Testing a local energy checked on a grid for a sech-type well on the line

(a) A particle on the line has H = −d²/dx² + V with V = −20 sech⁴x − sech⁶x (ħ²/2m = 1). E₀ is its lowest energy. The ground state has no node, so work among even states. Put y = sech²x ∈ (0, 1], so that y′ = −2y tanh x, tanh²x = 1 − y and V = −20y² − y³. Let C be the least value of Hξ/ξ at y = 1/3, 2/3 and 1, where ξ > 0 has −ξ′/ξ = (1 + 5y) tanh x. Prove or refute the claim E₀ ≥ C.
(b) As in (a), with V = −20 sech⁴x − 2 sech⁶x (which becomes −20y² − 2y³) and −ξ′/ξ = (15y/2 − 1) tanh x.
(c) As in (a), with V = −20 sech⁴x − 6 sech⁶x (which becomes −20y² − 6y³) and −ξ′/ξ = (11y − 3) tanh x.

Bounds are rounded outwards (lower ones down, upper ones up), and in the proof C is rounded towards E₀. Gaps and percentages come from the rounded numbers as printed.

(a) The local energy is −20y² − y³ + (15y² − 9y) − (1 + 9y + 15y² − 25y³) = −1 − 18y − 20y² + 24y³, with the values
  y = 1/3: −1 − 6 − 20/9 + 8/9 = −25/3
  y = 2/3: −1 − 12 − 80/9 + 64/9 = −133/9
  y = 1: −1 − 18 − 20 + 24 = −15
so C = −15. But at y = 3/4 it is −1 − 27/2 − 45/4 + 81/8 = −125/8, which is lower, so Barta's inequality with ξ does not give C.

The state ψ = (sech x)^a has ⟨yⁿ⁺¹⟩/⟨yⁿ⟩ = 2(a + n)/(2a + 2n + 1), and kinetic energy a²/(2a + 1). So ⟨H⟩ = a²/(2a + 1) − 80a(a + 1)/((2a + 1)(2a + 3)) − 8a(a + 1)(a + 2)/((2a + 1)(2a + 3)(2a + 5)), which has a minimum near a = 5.34, and a = 5 gives E₀ ≤ 25/11 − 2400/143 − 112/143 = −2187/143 < −15.2937. That is less than C, so the claim is false.

A valid lower bound. For real W(x), integrating ‖ψ′ + Wψ‖² by parts gives H = A†A + U, with A = d/dx + W and U = V + W′ − W². As A†A ≥ 0, E₀ ≥ inf U, and a number lies under U if the difference can be written with no negative term. With W = (a + by + ky²) tanh x, U = −a² + (a² − 2ab + a − 2b)y + (2ab − 2ak − b² + 3b − 4k − 20)y² + (2ak + b² − 2bk + 5k − 1)y³ + (2bk − k²)y⁴ + k²y⁵, and inf U is largest near a = 3.91, b = 1.92 and k = −0.144. For W = (39/10 + 97y/50 − 3y²/20) tanh x,
  W′ = y/50 + 321y²/50 − 3y³/4 and W² = 1521/100 − 39y/500 − 15673y²/1250 − 7939y³/2500 + 1209y⁴/2000 − 9y⁵/400
  U = −1521/100 + 49y/500 − 651y²/625 + 891y³/625 − 1209y⁴/2000 + 9y⁵/400
  U + 1531/100 = (1 − y)[y(y − 7/8)²(4341/8000 − 9y/400) + (78861/640000)(y − 5/6)² + (4433/307200 − 1237y/102400)] ≥ 0
so E₀ ≥ −1531/100 = −15.31.

So −15.3100 ≤ E₀ ≤ −15.2937, a gap of 0.29% of the zero-point energy (5.69). Numerically (uncertified) E₀ ≈ −15.30843. On the same scale the lower bound misses it by 0.028%, and the upper by 0.26%. C = −15 lies above the numerical E₀ by 5.4% of that scale.

(b) The local energy is −20y² − 2y³ + (45y²/2 − 16y) − (1 − 16y + 285y²/4 − 225y³/4) = −1 − 275y²/4 + 217y³/4, with the values
  y = 1/3: −1 − 275/36 + 217/108 = −179/27
  y = 2/3: −1 − 275/9 + 434/27 = −418/27
  y = 1: −1 − 275/4 + 217/4 = −31/2
so C = −31/2 = −15.5. But at y = 3/4 it is −1 − 2475/64 + 5859/256 = −4297/256, which is lower, so Barta's inequality with ξ does not give C.

The state ψ = (sech x)^a has ⟨yⁿ⁺¹⟩/⟨yⁿ⟩ = 2(a + n)/(2a + 2n + 1), and kinetic energy a²/(2a + 1). So ⟨H⟩ = a²/(2a + 1) − 80a(a + 1)/((2a + 1)(2a + 3)) − 16a(a + 1)(a + 2)/((2a + 1)(2a + 3)(2a + 5)), which has a minimum near a = 5.52, and a = 6 gives E₀ ≤ 36/13 − 224/13 − 1792/1105 = −17772/1105 < −16.083. That is less than C, so the claim is false.

A valid lower bound. With W = ay tanh x, U = −2ay + (−a² + 3a − 20)y² + (a² − 2)y³, and inf U is largest near a = 5.58. For W = (11y/2) tanh x,
  W′ = 33y²/2 − 11y and W² = 121y²/4 − 121y³/4
  U = −11y − 135y²/4 + 113y³/4
  U + 84/5 = 84/5 − 11y − 135y²/4 + 113y³/4 = (y − 11/12)²(241/24 + 113y/4) + (1 − y)(533/64 − 8y) + 589/17280 ≥ 0
so E₀ ≥ −84/5 = −16.8.

So −16.800 ≤ E₀ ≤ −16.083, a gap of 12% of the zero-point energy (5.90). Numerically (uncertified) E₀ ≈ −16.1049. On the same scale the lower bound misses it by 12%, and the upper by 0.37%. C = −15.5 lies above the numerical E₀ by 10% of that scale.

(c) The local energy is −20y² − 6y³ + (33y² − 25y) − (9 − 75y + 187y² − 121y³) = −9 + 50y − 174y² + 115y³, with the values
  y = 1/3: −9 + 50/3 − 58/3 + 115/27 = −200/27
  y = 2/3: −9 + 100/3 − 232/3 + 920/27 = −511/27
  y = 1: −9 + 50 − 174 + 115 = −18
so C = −511/27 > −18.926. But at y = 3/4 it is −9 + 75/2 − 783/8 + 3105/64 = −1335/64, which is lower, so Barta's inequality with ξ does not give C.

The state ψ = (sech x)^a has ⟨yⁿ⁺¹⟩/⟨yⁿ⟩ = 2(a + n)/(2a + 2n + 1), and kinetic energy a²/(2a + 1). So ⟨H⟩ = a²/(2a + 1) − 80a(a + 1)/((2a + 1)(2a + 3)) − 48a(a + 1)(a + 2)/((2a + 1)(2a + 3)(2a + 5)), which has a minimum near a = 6.23, and a = 6 gives E₀ ≤ 36/13 − 224/13 − 5376/1105 = −21356/1105 < −19.326. That is less than C, so the claim is false.

A valid lower bound. With W = ay tanh x, U = −2ay + (−a² + 3a − 20)y² + (a² − 6)y³, and inf U is largest near a = 6.36. For W = (13y/2) tanh x,
  W′ = 39y²/2 − 13y and W² = 169y²/4 − 169y³/4
  U = −13y − 171y²/4 + 145y³/4
  U + 319/16 = 319/16 − 13y − 171y²/4 + 145y³/4 = (y − 11/12)²(569/24 + 145y/4) + 55/3456 + y/192 ≥ 0
so E₀ ≥ −319/16 > −19.938.

So −19.938 ≤ E₀ ≤ −19.326, a gap of 9.2% of the zero-point energy (6.66). Numerically (uncertified) E₀ ≈ −19.3374. On the same scale the lower bound misses it by 9.0%, and the upper by 0.17%. C ≈ −18.9259 lies above the numerical E₀ by 6.2% of that scale.